A two-dimensional exciton on an ionized acceptor in a trap: a lower bound from the local energy, built term by term

Particles 1 and 2 move in the xy plane with masses 1 and 4 and charges −1 and 1, around a fixed particle 3 of charge −1. The distances of 1 and 2 from 3 are a and b, and from each other u. Throughout, ∇² stands for Σ∇ᵢ²/mᵢ and ∇f·∇g for Σ∇ᵢf·∇ᵢg/mᵢ, summed over the moving particles. Harmonic traps of frequencies 5 and 15 pull 1 and 2 towards 3. E is the ground-state energy. In units with ħ = 1, in which the Coulomb energy of unit charges at unit distance is 1,
  H = −∇²/2 + V, with V = 1/a − 1/b − 1/u + 25a²/2 + 450b².
A large variational calculation gives E ≈ 2.7391 (computed). The task is to prove a lower bound without a basis set.

The configurations are |a − b| ≤ u ≤ a + b. The cosines of the triangle's angles at 1, 2 and 3 are c₁ = (a² + u² − b²)/(2au), c₂ = (b² + u² − a²)/(2bu) and c = (a² + b² − u²)/(2ab). The lowest state is unique and has no nodes, so it is a function of a, b and u. With Δ = ∇²,
  |∇a|² = 1, |∇b|² = 1/4, |∇u|² = 5/4, ∇a·∇b = 0, ∇a·∇u = c₁, ∇b·∇u = c₂/4, Δa = 1/a, Δb = 1/(4b), Δu = 5/(4u).

The local energy of φ = exp(−S) is
  W = Hφ/φ = V + ΔS/2 − |∇S|²/2.
For any state ψ of this form, integration by parts gives ⟨ψ|H − W|ψ⟩ = ∫|∇ψ − ψ∇φ/φ|²/2 ≥ 0, so E ≥ inf W (Barta's inequality). Here S must be finite inside the region. It may have cusps, but no kink across a surface, which would add a delta function to W. W is concave in the coefficients of S, so optimizing them is a convex problem with one constraint for each configuration, and only a few constraints are active. Adding a multiple of f to S changes W at the rate Δf/2 − ∇S·∇f. It can raise the best bound by at most its coefficient times the sum of these rates, weighted by the active constraints' Lagrange multipliers. Limits are for ε → 0⁺. Where W diverges, the constraint is that its leading coefficient is not negative, and the rates are those of that coefficient. The rates use the printed coefficients. Multipliers and optimized values are only computed. The multipliers add up to 1, apart from those where W diverges, and negligible ones are left out. “Proved” means that W ≥ the bound, with its denominators cleared, was verified rigorously for all configurations by Bernstein subdivision. Proved bounds are rounded down, and the gaps and their percentages come from the bounds and E as printed.

Start with S = αa + βb + γu + δa² + ηb², for which
  W = (α + 2)/(2a) + (β − 8)/(8b) + (5γ − 8)/(8u) − 5γ²/8 + 2δ + η/2 + 25a²/2 + 450b² − (α + 2δa)²/2 − (β + 2ηb)²/8 − γc₁(α + 2δa) − γc₂(β + 2ηb)/4.
With η = 12, δ = 2.3, γ = 1.6, β = 8 and α = −1.3, E ≥ −2.8 is proved, which leaves a gap of 5.5 to the computed E.
At the optimum, the active constraints are:
  (1) a = 0.496, b = 0.081, u = 0.577 (in line on opposite sides of 3): multiplier 0.85
  (2) a = 0.089, b = 0.11, u = 0.021 (in line on the same side of 3): multiplier 0.15
  (3) a = 1 + ε, b = ε, u = 1 (particle 2 at 3, in line on the same side of 3): εW → β/8 − 1, multiplier 12

Each new term comes from a scan of simple ones, with constants sized from the variational wave function. Every candidate in turn is added, with all the coefficients roughly optimized, and one is picked by how much of the gap it closes, with a penalty for a long Δf. The other candidates shown are sampled afterwards, favouring those that gain, but leaving out any that beat it or nearly tie. Pairs of the candidates shown are tried too, though some may be skipped. A pair is kept only if it looks clearly better than those tried that include the term picked and have no tiny coefficient. The search also tries dropping a term that it added earlier, or changing any constant in it. These tries are reported only when they are adopted.

Round 1. About 170 candidates are tried for a term ζf, including these:
  f = u²/(0.5 + u), Δf = 5(2 + 3u + 2u²)/(1 + 2u)³.
  f = u²/(2 + a + b)², Δf = 5/(2 + a + b)² − 2u²/(a(2 + a + b)³) − u²/(2b(2 + a + b)³) − 2u(4c₁ + c₂)/(2 + a + b)³ + 15u²/(2(2 + a + b)⁴).
  f = 1/(0.3 + a + b + u), Δf = −1/(a(0.3 + a + b + u)²) − 1/(4b(0.3 + a + b + u)²) − 5/(4u(0.3 + a + b + u)²) + (5 + 4c₁ + c₂)/(0.3 + a + b + u)³.
  f = ln(0.3 + a + b + u), Δf = 1/(a(0.3 + a + b + u)) + 1/(4b(0.3 + a + b + u)) + 5/(4u(0.3 + a + b + u)) − (5 + 4c₁ + c₂)/(2(0.3 + a + b + u)²).
  f = ln(0.2 + a² + b²), Δf = 5/(0.2 + a² + b²) − 4a²/(0.2 + a² + b²)² − b²/(0.2 + a² + b²)².
With all the coefficients optimized again:
  f | rates at (1), (2), (3) | weighted sum | best ζ | bound
  u²/(0.5 + u) | −3.2, 4.1, 0 | −2.1 | −2.0 | 0.5
  u²/(2 + a + b)² | −0.60, 0.47, −0.0093 | −0.55 | −9.5 | 0.1
  1/(0.3 + a + b + u) | 5.1, −110, −0.024 | −12 | −0.037 | −2.4
  ln(0.3 + a + b + u) | −6.2, 57, 0.054 | 3.9 | no gain (meaning under about 1% of what is left to gain)
  ln(0.2 + a² + b²) | −3.6, 9.9, 0 | −1.6 | −0.15 | −2.3
Keep u²/(0.5 + u), so that S = αa + βb + γu + δa² + ηb² + ζu²/(0.5 + u).
With ζ = −2, η = 15, δ = 2.5, γ = 1.76, β = 8 and α = 0.04, E ≥ 0.4 is proved, which leaves a gap of 2.3.
At the optimum, the active constraints are:
  (1) a = 0.307, b = 0.083, u = 0.334 (102° apart as seen from 3): multiplier 0.92
  (2) a = 0.14, b = 0.17, u = 0.03 (in line on the same side of 3): multiplier 0.08
  (3) a = 1 + ε, b = ε, u = 1 (particle 2 at 3, in line on the same side of 3): εW → β/8 − 1, multiplier 10
  (4) a = 1/ε + ε, b = ε, u = 1/ε (particle 2 at 3, particle 1 far away, in line on the same side of 3): ε²W → 25/2 − 2δ², multiplier 0.089

Round 2. About 160 candidates are tried for a term κf, including these:
  f = ln(0.5 + a² + b²), Δf = 5/(0.5 + a² + b²) − 4a²/(0.5 + a² + b²)² − b²/(0.5 + a² + b²)².
  f = (u − a)/(0.3 + a + u), Δf = −1/(a(0.3 + a + u)) + 5/(4u(0.3 + a + u)) − (u − a)/(a(0.3 + a + u)²) − 5(u − a)/(4u(0.3 + a + u)²) − 1/(2(0.3 + a + u)²) + (9 + 8c₁)(u − a)/(2(0.3 + a + u)³).
  f = abu/(1 + a + b + u)².
  f = ln(0.1 + a), Δf = 1/(a(0.1 + a)) − 1/(0.1 + a)².
With all the coefficients optimized again:
  f | rates at (1), (2), (3), (4) | weighted sum | best κ | bound
  ln(0.5 + a² + b²) | 0.81, 2.5, 0, 0 | 0.95 | 0.54 | 0.89
  (u − a)/(0.3 + a + u) | −1.1, 34, 0, 0 | 1.7 | 0.083 | 0.62
  abu/(1 + a + b + u)² | −0.053, 0.13, 0.014, 0 | 0.10 | no gain
  ln(0.1 + a) | −4.0, 9.5, 0, 0 | −2.9 | −0.24 | 0.99
Keep ln(0.1 + a), so that S = αa + βb + γu + δa² + ηb² + ζu²/(0.5 + u) + κ ln(0.1 + a).
With κ = −0.24, ζ = −2.4, η = 14, δ = 2.48, γ = 2, β = 8 and α = 0.4, E ≥ 0.93 is proved, which leaves a gap of 1.8.
At the optimum, the active constraints are:
  (1) a = 0.362, b = 0.078, u = 0.386 (102° apart as seen from 3): multiplier 0.71
  (2) a = 0.803, b = 0.085, u = 0.718 (in line on the same side of 3): multiplier 0.15
  (3) a = 0.102, b = 0.149, u = 0.047 (in line on the same side of 3): multiplier 0.14
  (4) a = 1 + ε, b = ε, u = 1 (particle 2 at 3, in line on the same side of 3): εW → β/8 − 1, multiplier 10
  (5) a = ε, b = 0.2 + ε, u = 0.2 (particle 1 at 3, in line on the same side of 3): εW → α/2 + 5κ + 1, multiplier 0.055

Round 3. About 160 candidates are tried for a term νf, including these:
  f = ln(0.03 + a + b − u), Δf = 1/(a(0.03 + a + b − u)) + 1/(4b(0.03 + a + b − u)) − 5/(4u(0.03 + a + b − u)) − (5 − 4c₁ − c₂)/(2(0.03 + a + b − u)²).
  f = u², Δf = 5.
  f = (a − b)²/(0.5 + a + b)³, Δf = 2(a − b)/(a(0.5 + a + b)³) − (a − b)/(2b(0.5 + a + b)³) + 5/(2(0.5 + a + b)³) − 3(a − b)²/(a(0.5 + a + b)⁴) − 3(a − b)²/(4b(0.5 + a + b)⁴) − 9(a − b)/(0.5 + a + b)⁴ + 15(a − b)²/(0.5 + a + b)⁵.
  f = ab/(0.3 + a + b + u), Δf = a/(4b(0.3 + a + b + u)) + b/(a(0.3 + a + b + u)) − a(3 + 2c₂)/(4(0.3 + a + b + u)²) − 5ab/(4u(0.3 + a + b + u)²) − b(3 + 2c₁)/(0.3 + a + b + u)² + ab(5 + 4c₁ + c₂)/(0.3 + a + b + u)³.
  f = au/(0.3 + a + b + u).
  f = b²/(1 + a + b + u), Δf = 1/(1 + a + b + u) − b²/(a(1 + a + b + u)²) − 5b²/(4u(1 + a + b + u)²) − b(5 + 4c₂)/(4(1 + a + b + u)²) + b²(5 + 4c₁ + c₂)/(1 + a + b + u)³.
  f = (a − b)²/(0.2 + a + b)³, Δf = 2(a − b)/(a(0.2 + a + b)³) − (a − b)/(2b(0.2 + a + b)³) + 5/(2(0.2 + a + b)³) − 3(a − b)²/(a(0.2 + a + b)⁴) − 3(a − b)²/(4b(0.2 + a + b)⁴) − 9(a − b)/(0.2 + a + b)⁴ + 15(a − b)²/(0.2 + a + b)⁵.
With all the coefficients optimized again:
  f | rates at (1), (2), (3), (4), (5) | weighted sum | best ν | bound
  ln(0.03 + a + b − u) | −26, −32, −53, 4.2, 17 | 12 | 0.0036 | 1.02
  u² | 0.095, 0.31, 2.0, 0, 0 | 0.39 | 0.078 | 1.01
  (a − b)²/(0.5 + a + b)³ | 1.42, 0.998, 1.51, −0.148, −0.833 | −0.16 | no gain
  ab/(0.3 + a + b + u) | −0.42, −0.54, 0.66, 0.054, 0.14 | 0.26 | no gain
  au/(0.3 + a + b + u) | −0.30, −0.74, −0.063, −0.024, 0.14 | −0.57 | −0.50 | 1.07
  b²/(1 + a + b + u) | 0.047, 0.030, −0.64, 0, −0.010 | −0.052 | −16 | 1.41
  (a − b)²/(0.2 + a + b)³ | 5.8, 3.7, 9.3, −0.33, −5.5 | 2.4 | no gain
Keep b²/(1 + a + b + u), so that S = αa + βb + γu + δa² + ηb² + ζu²/(0.5 + u) + κ ln(0.1 + a) + νb²/(1 + a + b + u).
With ν = −16, κ = −0.2, ζ = −1.8, η = 24, δ = 2.47, γ = 1.63, β = 8 and α = 0.04, E ≥ 1.34 is proved, which leaves a gap of 1.4.
At the optimum, the active constraints are:
  (1) a = 0.318, b = 0.085, u = 0.339 (97° apart as seen from 3): multiplier 0.87
  (2) a = 1.111, b = 0.147, u = 0.964 (in line on the same side of 3): multiplier 0.09
  (3) a = 0.055, b = 0.075, u = 0.02 (in line on the same side of 3): multiplier 0.04
  (4) a = 1 + ε, b = ε, u = 1 (particle 2 at 3, in line on the same side of 3): εW → β/8 − 1, multiplier 10
  (5) a = ε², b = ε + ε², u = ε (both at 3, in line on the same side of 3): ε²W → α/2 + 5κ + 1, multiplier 0.24

Round 4. About 160 candidates are tried for a term τf, including these:
  f = au/(a + b + u), Δf = (a⁴ + 5a³b − 2a³u + 8a²b² − 8ab²u − 4b⁴ + 8b²u² + 4bu³)/(4abu(a + b + u)²).
  f = ln(0.03 + b²), Δf = 1/(0.03 + b²) − b²/(0.03 + b²)².
  f = au/(0.3 + a + u), Δf = 5a/(4u(0.3 + a + u)) + u/(a(0.3 + a + u)) + 2c₁/(0.3 + a + u) − a(15 + 8c₁)/(4(0.3 + a + u)²) − u(3 + 2c₁)/(0.3 + a + u)² + au(9 + 8c₁)/(2(0.3 + a + u)³).
  f = a²/(0.2 + b + u)², Δf = 4/(0.2 + b + u)² − a²/(2b(0.2 + b + u)³) − 5a²/(2u(0.2 + b + u)³) − 8ac₁/(0.2 + b + u)³ + 3a²(3 + c₂)/(0.2 + b + u)⁴.
  f = (a − b)²/(2 + a + b)³, Δf = 2(a − b)/(a(2 + a + b)³) − (a − b)/(2b(2 + a + b)³) + 5/(2(2 + a + b)³) − 3(a − b)²/(a(2 + a + b)⁴) − 3(a − b)²/(4b(2 + a + b)⁴) − 9(a − b)/(2 + a + b)⁴ + 15(a − b)²/(2 + a + b)⁵.
One more from the sample is left out, because its weighted sum of rates is unreliable.
With all the coefficients optimized again:
  f | rates at (1), (2), (3), (4), (5) | weighted sum | best τ | bound
  au/(a + b + u) | −0.014, −0.94, 1.7, −0.031, 0.25 | −0.28 | −0.11 | 1.43
  ln(0.03 + b²) | −1.4, −14, 0.089, 0, 0 | −2.5 | −0.16 | 1.68
  au/(0.3 + a + u) | −0.18, −1.5, 1.4, 0, 0 | −0.24 | −0.68 | 1.50
  a²/(0.2 + b + u)² | 2.5, −2.3, 31, −0.14, 0 | 1.8 | 0.11 | 1.47
  (a − b)²/(2 + a + b)³ | 0.11, 0.065, 0.081, −0.014, 0 | −0.035 | no gain
Keep ln(0.03 + b²), so that S = αa + βb + γu + δa² + ηb² + ζu²/(0.5 + u) + κ ln(0.1 + a) + νb²/(1 + a + b + u) + τ ln(0.03 + b²).
With τ = −0.16, ν = −10, κ = −0.24, ζ = −2, η = 25.4, δ = 2.3, γ = 1.69, β = 8 and α = 0.4, E ≥ 1.65 is proved, which leaves a gap of 1.1.
At the optimum, the active constraints are:
  (1) a = 0.269, b = 0.044, u = 0.313 (in line on opposite sides of 3): multiplier 0.62
  (2) a = 0.694, b = 0.148, u = 0.578 (34° apart as seen from 3): multiplier 0.25
  (3) a = 0.106, b = 0.137, u = 0.031 (in line on the same side of 3): multiplier 0.08
  (4) a = 0.748, b = 0.153, u = 0.607 (20° apart as seen from 3): multiplier 0.05
  (5) a = 1 + ε, b = ε, u = 1 (particle 2 at 3, in line on the same side of 3): εW → β/8 − 1, multiplier 5.3
  (6) a = ε², b = ε + ε², u = ε (both at 3, in line on the same side of 3): ε²W → α/2 + 5κ + 1, multiplier 0.3

Round 5. Try other constants in the term b²/(1 + a + b + u), written as b²/(k + a + b + u):
  k = 0.2: 1.87
  k = 0.5: 1.80
  k = 3: 1.55
  k = 5: 1.47
Keep k = 0.2, so that S = αa + βb + γu + δa² + ηb² + ζu²/(0.5 + u) + κ ln(0.1 + a) + νb²/(0.2 + a + b + u) + τ ln(0.03 + b²).
With τ = −0.18, ν = −2.4, κ = −0.22, ζ = −1.9, η = 22.9, δ = 2.48, γ = 1.61, β = 8 and α = 0.22, E ≥ 1.84 is proved, which leaves a gap of 0.90.
At the optimum, the active constraints are:
  (1) a = 0.246, b = 0.044, u = 0.29 (in line on opposite sides of 3): multiplier 0.56
  (2) a = 0.365, b = 0.102, u = 0.357 (77° apart as seen from 3): multiplier 0.23
  (3) a = 0.87, b = 0.153, u = 0.717 (in line on the same side of 3): multiplier 0.17
  (4) a = 0.168, b = 0.214, u = 0.046 (in line on the same side of 3): multiplier 0.04
  (5) a = 1 + ε, b = ε, u = 1 (particle 2 at 3, in line on the same side of 3): εW → β/8 − 1, multiplier 5.7
  (6) a = ε, b = ε + ε², u = ε² (both at 3, in line on the same side of 3): ε²W → 5γ/8 − 1, multiplier 0.65
  (7) a = ε, b = 2ε, u = ε (both at 3, in line on the same side of 3): εW → α/2 + β/16 + 5γ/8 + 5κ − 1/2, multiplier 0.49

Round 6. About 150 candidates are tried for a term ξf, including these:
  f = ln(0.05 + u²), Δf = 100/(1 + 20u²)².
  f = (b − u)³/(0.5 + a)², Δf = 3(b − u)²/(4b(0.5 + a)²) − 15(b − u)²/(4u(0.5 + a)²) + 3(3 − c₂)(b − u)/(0.5 + a)² − 2(b − u)³/(a(0.5 + a)³) + 12c₁(b − u)²/(0.5 + a)³ + 6(b − u)³/(0.5 + a)⁴.
  f = ln(0.5 + a²), Δf = 8/(1 + 2a²)².
  f = au, Δf = 5a/(4u) + u/a + 2c₁.
  f = au/(1 + a + u)², Δf = 5a/(4u(1 + a + u)²) + u/(a(1 + a + u)²) + 2c₁/(1 + a + u)² − a(15 + 8c₁)/(2(1 + a + u)³) − 2u(3 + 2c₁)/(1 + a + u)³ + 3au(9 + 8c₁)/(2(1 + a + u)⁴).
  f = ln(2 + a − b + u), Δf = 1/(a(2 + a − b + u)) − 1/(4b(2 + a − b + u)) + 5/(4u(2 + a − b + u)) − (5 + 4c₁ − c₂)/(2(2 + a − b + u)²).
  f = ln(0.2 + a²), Δf = 20/(1 + 5a²)².
With all the coefficients optimized again:
  f | best ξ | bound
  ln(0.05 + u²) | −0.045 | 2.02
  (b − u)³/(0.5 + a)² | no gain
  ln(0.5 + a²) | 0.32 | 1.93
  au | 0.12 | 1.90
  au/(1 + a + u)² | −1.9 | 2.01
  ln(2 + a − b + u) | no gain
  ln(0.2 + a²) | 0.18 | 1.93
Keep ln(0.05 + u²), so that S = αa + βb + γu + δa² + ηb² + ζu²/(0.5 + u) + κ ln(0.1 + a) + νb²/(0.2 + a + b + u) + τ ln(0.03 + b²) + ξ ln(0.05 + u²).
With ξ = −0.04, τ = −0.2, ν = −2.6, κ = −0.24, ζ = −1.67, η = 23.2, δ = 2.37, γ = 1.6, β = 8.02 and α = 0.4, E ≥ 1.99 is proved, which leaves a gap of 0.75.
At the optimum, the active constraints are:
  (1) a = 0.585, b = 0.103, u = 0.578 (81° apart as seen from 3): multiplier 0.53
  (2) a = 0.17, b = 0.022, u = 0.192 (in line on opposite sides of 3): multiplier 0.35
  (3) a = 0.203, b = 0.114, u = 0.129 (36° apart as seen from 3): multiplier 0.07
  (4) a = 0.19, b = 0.24, u = 0.05 (in line on the same side of 3): multiplier 0.05
  (5) a = ε, b = ε + ε², u = ε² (both at 3, in line on the same side of 3): ε²W → 5γ/8 − 1, multiplier 0.58
  (6) a = ε², b = ε + ε², u = ε (both at 3, in line on the same side of 3): ε²W → α/2 + 5κ + 1, multiplier 0.38

Round 7. About 150 candidates are tried for a term θf, including these:
  f = a/(0.2 + b + u), Δf = 1/(a(0.2 + b + u)) − a/(4b(0.2 + b + u)²) − 5a/(4u(0.2 + b + u)²) − 2c₁/(0.2 + b + u)² + a(3 + c₂)/(0.2 + b + u)³.
  f = ab, Δf = a/(4b) + b/a.
  f = au/(0.3 + a + u)², Δf = 5a/(4u(0.3 + a + u)²) + u/(a(0.3 + a + u)²) + 2c₁/(0.3 + a + u)² − a(15 + 8c₁)/(2(0.3 + a + u)³) − 2u(3 + 2c₁)/(0.3 + a + u)³ + 3au(9 + 8c₁)/(2(0.3 + a + u)⁴).
  f = ln(0.3 − a + b + u), Δf = −1/(a(0.3 − a + b + u)) + 1/(4b(0.3 − a + b + u)) + 5/(4u(0.3 − a + b + u)) − (5 − 4c₁ + c₂)/(2(0.3 − a + b + u)²).
With all the coefficients optimized again:
  f | rates at (1), (2), (3), (4), (5), (6) | weighted sum | best θ | bound
  a/(0.2 + b + u) | 0.32, 0.40, −1.7, 12, 0, 2.5 | 1.7 | 0.097 | 2.14
  ab | −1.2, 0.62, −0.22, 0.053, 0, 0 | −0.43 | no gain
  au/(0.3 + a + u)² | −0.40, −0.41, 0.21, 0.053, 0, 0 | −0.34 | −0.31 | 2.07
  ln(0.3 − a + b + u) | −5.5, −0.15, 2.1, −16, 2.1, −1.7 | −3.0 | −0.086 | 2.18
Keep ln(0.3 − a + b + u), so that S = αa + βb + γu + δa² + ηb² + ζu²/(0.5 + u) + κ ln(0.1 + a) + νb²/(0.2 + a + b + u) + τ ln(0.03 + b²) + ξ ln(0.05 + u²) + θ ln(0.3 − a + b + u).
With θ = −0.09, ξ = −0.04, τ = −0.23, ν = −2.1, κ = −0.23, ζ = −1.75, η = 23.2, δ = 2.43, γ = 1.903, β = 8.3 and α = 0.05, E ≥ 2.15 is proved, which leaves a gap of 0.59.

In all, S = 0.05a + 8.3b + 1.903u + 2.43a² + 23.2b² − 1.75u²/(0.5 + u) − 0.23 ln(0.1 + a) − 2.1b²/(0.2 + a + b + u) − 0.23 ln(0.03 + b²) − 0.04 ln(0.05 + u²) − 0.09 ln(0.3 − a + b + u)
gives E ≥ 2.15. The gap is 11% of the first one. Optimized, all the terms give 2.18, and leaving out one that was added earlier would give:
  without u²/(0.5 + u): −0.1
  without ln(0.1 + a): 1.51
  without b²/(0.2 + a + b + u): 1.73
  without ln(0.03 + b²): 1.59
  without ln(0.05 + u²): 1.99